The 4sσ level of an electron and the charges 3 and −2 at R = 20 bohr

An electron in ℝ³ has H = −½Δ − 3/r_A + 2/r_B in atomic units, with A and B fixed 20 apart. In ξ = (r_A+r_B)/20 and η = (r_B−r_A)/20, 4sσ has axial angular momentum m = 0, 3 nodes in ξ and no node in η. We enclose the 4sσ eigenvalue E.

Bounds are rounded outwards (lower ones down, upper ones up). Gaps and percentages come from the printed numbers, unless stated otherwise.

At R = 0 the level is the 4s state of charge 1, at −1/32. At large R, 4sσ becomes A's n = 4 parabolic state with n₁ = 3, n₂ = 0, at −9/32. The multipole series −9/32 + 2/R − 12/R² + 208/(3R³) estimates −0.2026, without proof.

With E = −(1/200)p², 2r_Ar_B(H−E) splits into
X = −∂(ξ²−1)∂ + p²(ξ²−1) − 20ξ on ξ > 1 and Y = −∂(1−η²)∂ + p²(1−η²) − 100η on |η| < 1.
Let α be X's fourth eigenvalue, and β Y's lowest. Both grow with p, and they cancel at the p of 4sσ. So any p and λ with α ≥ λ ≥ −β prove E ≥ −(1/200)p², and the reverse inequalities prove the reverse.

For a lower bound take p = 6.45 and λ = 82.2, and put ν = 20/2p = 200/129 and x = 12.9(ξ−1). Expand in Laguerre functions, f = e^(−x/2) Σ cₖLₖ(x). X is the diagonal 25.8(k+1/2) − ν(ν−1) − 20, plus D†D with D = x d/dx + x/2 − 71/129. D†D is a sum of squares that link neighbouring k. Dropping the squares that reach k ≥ 6 can only lower X − 82.2. It leaves a diagonal tail ≥ 64.6 and this form, exact in the proof and rounded here:
−90.15c₀² − 64.35c₁² − 38.55c₂² − 12.75c₃² + 13.05c₄² + 38.85c₅² + (0.5504c₀ + c₁)² + (−0.4496c₁ + 2c₂)² + (−1.450c₂ + 3c₃)² + (−2.450c₃ + 4c₄)² + (−3.450c₄ + 5c₅)².
Gaussian elimination, here and below on the exact form, gives the pivots −89.9 (c₀), −63.1 (c₁), −32.4 (c₂), 2.83 (c₃), 7.02 (c₄), 21.5 (c₅). Each negative one counts an eigenvalue under λ, and with 3 negative pivots, α ≥ 82.2.

On series Σ (2l+1)uₗPₗ(η) of Legendre polynomials, Y + 82.2 has the form Σ [(2l+1)(l²+l−17.8)uₗ² + 100(l+1)(uₗ−uₗ₊₁)² + 41.6025(l+1)(l+2)(uₗ−uₗ₊₂)²/(2l+3)]. Dropping the squares that reach l ≥ 8 leaves a tail ≥ 54.2 and this symmetric 8×8 band matrix:
l | diagonal | to l+1 | to l+2 | pivot
0 | 109.9 | −100 | −27.74 | 110
1 | 302.5 | −200 | −49.92 | 212
2 | 540.1 | −300 | −71.32 | 293
3 | 801.8 | −400 | −92.45 | 365
4 | 1105 | −500 | −113.5 | 440
5 | 1461 | −600 | −134.4 | 555
6 | 1728 | −700 | – | 656
7 | 1407 | – | – | 184
With no negative pivot, β ≥ −82.2 and E ≥ −(1/200)(6.45)² ≥ −0.2081.

For an upper bound keep every square, but set the coefficients with k ≥ 6 or l ≥ 8 to zero, which can only raise α and β. At p = 6.37, λ = 81.5 and ν = 1000/637, X − 81.5 gives
−89.65c₀² − 64.17c₁² − 38.69c₂² − 13.21c₃² + 12.27c₄² + 37.75c₅² + (0.5699c₀ + c₁)² + (−0.4301c₁ + 2c₂)² + (−1.430c₂ + 3c₃)² + (−2.430c₃ + 4c₄)² + (−3.430c₄ + 5c₅)² + (−4.430c₅)²,
with pivots −89.3 (c₀), −63.0 (c₁), −32.6 (c₂), 2.25 (c₃), −1.87 (c₄), 240 (c₅), so α < 81.5. Y + 81.5 gives Σ [(2l+1)(l²+l−18.5)uₗ² + 100(l+1)(uₗ−uₗ₊₁)² + 40.5769(l+1)(l+2)(uₗ−uₗ₊₂)²/(2l+3)], which is about −241 at (u₀, u₁, u₂, u₃, u₄, u₅, u₆, u₇) = (21, 19, 15, 11, 7, 4, 2, 1). So β < −81.5 and E < −0.2028.

Keeping N Laguerre and L Legendre terms, and tuning p, gives these bounds on E. The spreads are the distances between the two bounds on α, and on β, at the true p.
N | L | α spread | β spread | lower | upper | gap/(−E) | time
0 | 0 | – | – | −0.369 | none | – | 6 ms
5 | 2 | 0.9 | 63 | −0.285 | −0.091 | 95% | 8 ms
5 | 4 | 0.9 | 20 | −0.257 | −0.174 | 41% | 7 ms
5 | 6 | 0.9 | 5 | −0.224 | −0.199 | 12% | 7 ms
6 | 8 | 0.07 | 0.5 | −0.2068 | −0.2043 | 1.2% | 7 ms
8 | 10 | 0.0004 | 0.02 | −0.204925 | −0.204838 | 0.042% | 7 ms
8 | 12 | 0.0004 | 0.0005 | −0.2048566 | −0.2048533 | 0.0016% | 10 ms
10 | 14 | 2×10⁻⁶ | 5×10⁻⁶ | −0.204854006 | −0.204853977 | 1.4×10⁻⁵% | 10 ms
13 | 16 | 2×10⁻⁹ | 3×10⁻⁸ | −0.20485398175 | −0.20485398161 | 6.8×10⁻⁸% | 20 ms
The first row, with no squares, solves 14p + 10/p − 100/p² = 120. With long cuts but one whole group of squares omitted, the bound is −0.261 without D†D (27% too low), −0.230 without 100(1−η) (12% too low) and −0.225 without p²(1−η²) (9.8% too low). The estimate −0.2026 was 1.1% too high.

Uncertified, the eigenfunctions of X and Y for 4sσ have ⟨ξ⟩ = 1.448, ⟨ξ²⟩ = 2.220, ⟨η⟩ = 0.946 and ⟨η²⟩ = 0.898. So ⟨1/r_A⟩ = (1/10)(1.448 + 0.946)/(2.220 − 0.898) = 0.181, ⟨1/r_B⟩ = (1/10)(1.448 − 0.946)/(2.220 − 0.898) = 0.0380. Their unrounded values give ⟨−½Δ⟩ = 0.263 and, by the virial theorem, dE/dR = −0.0029.

Changing the number of η nodes from 0, cuts that reach a gap of 0.01% before rounding give:
level | ξ, η nodes | p | N | L | E
4sσ | 3, 0 | 6.4 | 8 | 11 | [−0.20487, −0.20485]
5pσ | 3, 1 | 4.6 | 8 | 13 | [−0.10450, −0.10449]
6dσ | 3, 2 | 3.2 | 7 | 14 | [−0.051660, −0.051657]
7fσ | 3, 3 | 2.2 | 6 | 15 | [−0.023778, −0.023777]
8gσ | 3, 4 | 1.4 | 8 | 16 | [−0.010212, −0.010211]